A sum of squares for a Heisenberg magnet on a graph of six sites and six bonds

Site i has spin sᵢ and spin vector Sᵢ (ħ = 1). Enclose the lowest eigenvalue E₀ of
  (a) H = 4S₁·S₂ + 3S₂·S₃ + 3S₃·S₄ + 4S₃·S₅ + 3S₄·S₅ + 2S₅·S₆, with all spins 1/2
  (b) H = 2S₁·S₂ + 2S₂·S₃ + 2S₃·S₄ + 2S₃·S₅ + S₄·S₅ + S₅·S₆, with all spins 1/2

Bounds are rounded outwards (lower ones down, upper ones up). Percentages come from the rounded numbers as printed.

(a) The aim is to write the energy as a constant plus squares A†A, whose means cannot be negative. Write [i j] for 4Sᵢ·Sⱼ. For spins ½, [i j]² = 3 − 2[i j] and [i j][j k] + [j k][i j] = 2[i k]. Let K = 4H = 4[1 2] + 3[2 3] + 3[3 4] + 4[3 5] + 3[4 5] + 2[5 6], and take
  A₁ = 11 + 3[1 2] + 2[2 3]
    A₁² = 160 + 48[1 2] + 36[2 3] + 12[1 3]
  A₂ = [3 5] + 2[3 6]
    A₂² = 15 − 2[3 5] + 4[5 6] − 8[3 6]
  A₃ = 2[3 4] − 2[3 6] − [4 6] − 2[5 6]
    A₃² = 39 − 4[3 4] − 10[4 6] − 12[3 6] − 8[3 4][5 6] + 8[3 5] + 4[4 5] − 8[5 6]
  A₄ = 6 + [3 4] + 2[3 5] + [4 5] + [5 6]
    A₄² = 57 + 14[3 4] + 18[3 5] + 14[4 5] + 10[5 6] + 2[3 4][5 6] + 4[3 6] + 2[4 6]
Let W = 2A₁² + A₂² + A₃² + 5A₄², and compare it with the energy term by term:
operator | coefficient in W | in 24K
[1 2] | 2·48 = 96 | 96
[2 3] | 2·36 = 72 | 72
[3 4] | −4 + 5·14 = 66 | 72
[3 5] | −2 + 8 + 5·18 = 96 | 96
[4 5] | 4 + 5·14 = 74 | 72
[5 6] | 4 − 8 + 5·10 = 46 | 48
[1 3] | 2·12 = 24 | 0
[3 6] | −8 − 12 + 5·4 = 0 | 0
[4 6] | −10 + 5·2 = 0 | 0
[3 4][5 6] | −8 + 5·2 = 2 | 0
1 | 2·160 + 15 + 39 + 5·57 = 659 | 0
So 24K = W − 659 + 6[3 4] − 2[4 5] + 2[5 6] − 24[1 3] − 2[3 4][5 6]. As ⟨W⟩ ≥ 0 and each bracket is −3 or 1, 4E₀ ≥ (−659 − 18 − 2 − 6 − 24 − 18)/24 = −727/24 ≥ −30.2917.

For an upper bound, take 3a − b + c, where a = (1,2)(3,4)(5,6), b = (1,4)(2,3)(5,6), c = (1,2)(3,5)(4,6) are products of singlets (↑↓ − ↓↑)/√2. Between two of them, Sᵢ·Sⱼ is −3/4 or 3/4 times the overlap if their bonds link i to j in an odd or even number of steps, and otherwise 0. So
  ⟨a|H|a⟩ = (3/4)(−4 − 3 − 2) = −27/4
  ⟨a|b⟩ = −1/2, ⟨a|H|b⟩ = (−3/8)(−4 − 3 − 3 − 2) = 9/2
  ⟨a|c⟩ = 1/2, ⟨a|H|c⟩ = (3/8)(−4 − 3 − 4 + 3 − 2) = −15/4
  ⟨b|H|b⟩ = (3/4)(−3 − 2) = −15/4
  ⟨b|c⟩ = −1/4, ⟨b|H|c⟩ = (−3/16)(−4 − 3 − 3 − 4 + 3 − 2) = 39/16
  ⟨c|H|c⟩ = (3/4)(−4 − 4) = −6
and ⟨H⟩ = [9·(−27/4) − 6·(9/2) + 6·(−15/4) − 15/4 − 2·(39/16) − 6]/[9 − 6·(−1/2) + 6·(1/2) + 1 − 2·(−1/4) + 1] = −999/140 ≤ −7.1357.

Hence −7.5730 ≤ E₀ ≤ −7.1357, a gap of 6.1% of the trial energy's depth below the spectrum's mean (at 0). Numerically (uncertified) E₀ ≈ −7.1562, so the lower bound has 95% of the slack.

(b) Let K = 4H = 2[1 2] + 2[2 3] + 2[3 4] + 2[3 5] + [4 5] + [5 6], and take
  A₁ = 5 + 2[3 5] + 2[3 6] + [4 5] + 2[5 6]
    A₁² = 64 + 20[3 5] + 20[3 6] + 8[4 5] + 20[5 6] + 4[3 4] + 4[3 6][4 5] + 4[4 6]
  A₂ = 7 + [2 3] + 2[3 4] + [3 5]
    A₂² = 67 + 12[2 3] + 20[3 4] + 12[3 5] + 4[2 4] + 2[2 5] + 4[4 5]
  A₃ = 7 + 2[3 4] − 3[3 6] + 2[4 5]
    A₃² = 100 + 20[3 4] − 60[3 6] + 20[4 5] − 12[4 6] + 8[3 5] − 12[3 6][4 5]
  A₄ = 7 + 2[1 2] + [2 3]
    A₄² = 64 + 20[1 2] + 12[2 3] + 4[1 3]
Let W = 9A₁² + 13A₂² + 3A₃² + 17A₄²:
operator | in W | in 180K
[1 2] | 17·20 = 340 | 360
[2 3] | 13·12 + 17·12 = 360 | 360
[3 4] | 9·4 + 13·20 + 3·20 = 356 | 360
[3 5] | 9·20 + 13·12 + 3·8 = 360 | 360
[4 5] | 9·8 + 13·4 + 3·20 = 184 | 180
[5 6] | 9·20 = 180 | 180
[3 6] | 9·20 + 3·(−60) = 0 | 0
[3 6][4 5] | 9·4 + 3·(−12) = 0 | 0
[4 6] | 9·4 + 3·(−12) = 0 | 0
[2 4] | 13·4 = 52 | 0
[2 5] | 13·2 = 26 | 0
[1 3] | 17·4 = 68 | 0
1 | 9·64 + 13·67 + 3·100 + 17·64 = 2835 | 0
So 180K = W − 2835 + 20[1 2] + 4[3 4] − 4[4 5] − 52[2 4] − 26[2 5] − 68[1 3]. Thus 4E₀ ≥ (−2835 − 60 − 12 − 4 − 52 − 26 − 68)/180 = −1019/60 ≥ −16.9834.

For an upper bound, take 2a − b + c, where a = (1,2)(3,4)(5,6), b = (1,4)(2,3)(5,6), c = (1,2)(3,5)(4,6). So
  ⟨a|H|a⟩ = (3/4)(−2 − 2 − 1) = −15/4
  ⟨a|b⟩ = −1/2, ⟨a|H|b⟩ = (−3/8)(−2 − 2 − 2 − 1) = 21/8
  ⟨a|c⟩ = 1/2, ⟨a|H|c⟩ = (3/8)(−2 − 2 − 2 + 1 − 1) = −9/4
  ⟨b|H|b⟩ = (3/4)(−2 − 1) = −9/4
  ⟨b|c⟩ = −1/4, ⟨b|H|c⟩ = (−3/16)(−2 − 2 − 2 − 2 + 1 − 1) = 3/2
  ⟨c|H|c⟩ = (3/4)(−2 − 2) = −3
and ⟨H⟩ = [4·(−15/4) − 4·(21/8) + 4·(−9/4) − 9/4 − 2·(3/2) − 3]/[4 − 4·(−1/2) + 4·(1/2) + 1 − 2·(−1/4) + 1] = −57/14 ≤ −4.0714.

Hence −4.2459 ≤ E₀ ≤ −4.0714, a gap of 4.3% of the trial energy's depth below the spectrum's mean (at 0). Numerically E₀ ≈ −4.0890, so the lower bound has 90% of the slack.